Two atoms in a one-dimensional trap with a point barrier

Atoms A and B of masses 1 and 6 move on a continuous line, each in a harmonic trap with ħ = ω = 1, at whose centre sits a fixed point barrier C. Pairs repel by gδ(x − x′), with g(AB) = 3, g(AC) = 1 and g(BC) = 2. E is the lowest level of odd parity.

Bounds are rounded outwards (lower ones down, upper ones up). Gaps come from the printed numbers.

In mass-scaled coordinates this is a plane oscillator, where a pair of reduced mass μ makes a δ line of strength γ = g√μ: 3√(6/7) = 2.7775 for AB, 1√1 = 1.0000 for AC and 2√6 = 4.8990 for BC. Each ordering fills a wedge of angle φ, with cos²φ = (6/7) × 1/1² = 6/7 (22.208°) for BAC, cos²φ = (6/7) × 6/6² = 1/7 (67.792°) for ABC and φ = 90° for ACB. Free levels are 2, 2, 4, 4, 4, 4, 6, 6, …, and hard cores on all three pairs give 1 + 180°/90.000° in ACB, so 2 ≤ E ≤ 3.

In the free states with (1, 0) and (0, 1) quanta along and across AB, √π V = 2.7775 × [[1, 0], [0, 0]] + 1.0000 × [[6/7, 0.3499], [0.3499, 1/7]] + 4.8990 × [[1/7, −0.3499], [−0.3499, 6/7]] ≈ [[4.335, −1.364], [−1.364, 4.342]], with eigenvalues 2.974 and 5.703, so first order estimates 2 + 2.974/√π = 3.678, beyond even the hard-core value.

Weinstein weakens each line by letting it act on only n Hermite modes. With G their free resolvent, each negative eigenvalue of 1/γ + G(ε) is a level lifted above ε. Take ε = 2.62 and the mode x exp(−x²/2), which leaves 1.12 for the motion across. On one line G = Γ(−0.31)/2Γ(0.19) = −0.4373. Between lines whose directions differ by θ, √π G = Σⱼ C(2j, j) 4⁻ʲ cos²ʲ⁻¹θ (cos²θ − 2j sin²θ)/(2j + 2 − ε):
AB and AC, θ = 22.208°: √(6/7) × [−1/0.62 + (2/7)/1.38 + (9/98)/3.38 − (135/2744)/7.38 + …], so the whole series gives G = −0.7569
AB and BC, θ = 67.792°: √(1/7) × [−1/0.62 − (11/14)/1.38 − (69/392)/3.38 − (25/784)/5.38 − 0.00535/7.38 + …], so G = −0.4779
AC and BC, θ = 180° − 90.000°: G = 0 at a right angle.
On AB, AC and BC, 1/γ + G = [[0.3600 − 0.4373, −0.7569, −0.4779], [−0.7569, 1.0000 − 0.4373, 0], [−0.4779, 0, 0.2041 − 0.4373]], with eigenvalues −0.852, −0.016 and 1.12. Of two free levels under 2.62, none can stay, so E ≥ 2.62. At 2.67, [[−1×10⁻⁵, −0.690, −0.457], [−0.690, 0.640, 0], [−0.457, 0, −0.156]] lifts one of two, too few.

Rayleigh–Ritz with polynomials in each wedge's polar coordinates gives upper bounds. Gaps are relative to the shift from 2, about 0.631.
n | trial functions | lower | upper | gap | time
1 | 6 | 2.62 | 2.78 | 25% | 0.13 s
2 | 18 | 2.6308 | 2.6359 | 0.81% | 0.17 s
4 | 60 | 2.63134 | 2.63148 | 0.022% | 0.24 s
8 | 126 | 2.631432 | 2.631458 | 0.0041% | 0.44 s
16 | 270 | 2.6314510 | 2.6314560 | 0.00079% | 1.1 s
32 | 432 | 2.6314549 | 2.6314560 | 0.00017% | 3.6 s
So 2.6314549 ≤ E ≤ 2.6314560. Eight modes give 2.392 without AB (whose trial ⟨V⟩ is 0.028), 2.420 without AC (whose trial ⟨V⟩ is 0.121) and 2.041 without BC (whose trial ⟨V⟩ is 0.073).

The same methods enclose the other low levels of this symmetry.
level | free | bounds (lower at n = 8) | all cores hard
second | 2 | [3.231014, 3.231068] | 1 + 180°/67.792° ≈ 3.655 in ABC
third | 4 | [4.406233, 4.406243] | 3 + 180°/90.000° ≈ 5.000 in ACB
fourth | 4 | [4.586442, 4.586514] | 1 + 360°/90.000° ≈ 5.000 in ACB
fifth | 4 | [5.15388, 5.15409] | 3 + 180°/67.792° ≈ 5.655 in ABC
sixth | 4 | [5.458072, 5.458077] | 1 + 360°/67.792° ≈ 6.310 in ABC

Scaling all couplings:
g(AB), g(AC), g(BC) | lower at n = 16 | upper
0.3, 0.1, 0.2 | 2.1464814 | 2.1464815
1.5, 0.5, 1 | 2.4664245 | 2.4664264
6, 2, 4 | 2.7673287 | 2.7673378
30, 10, 20 | 2.9385362 | 2.9385454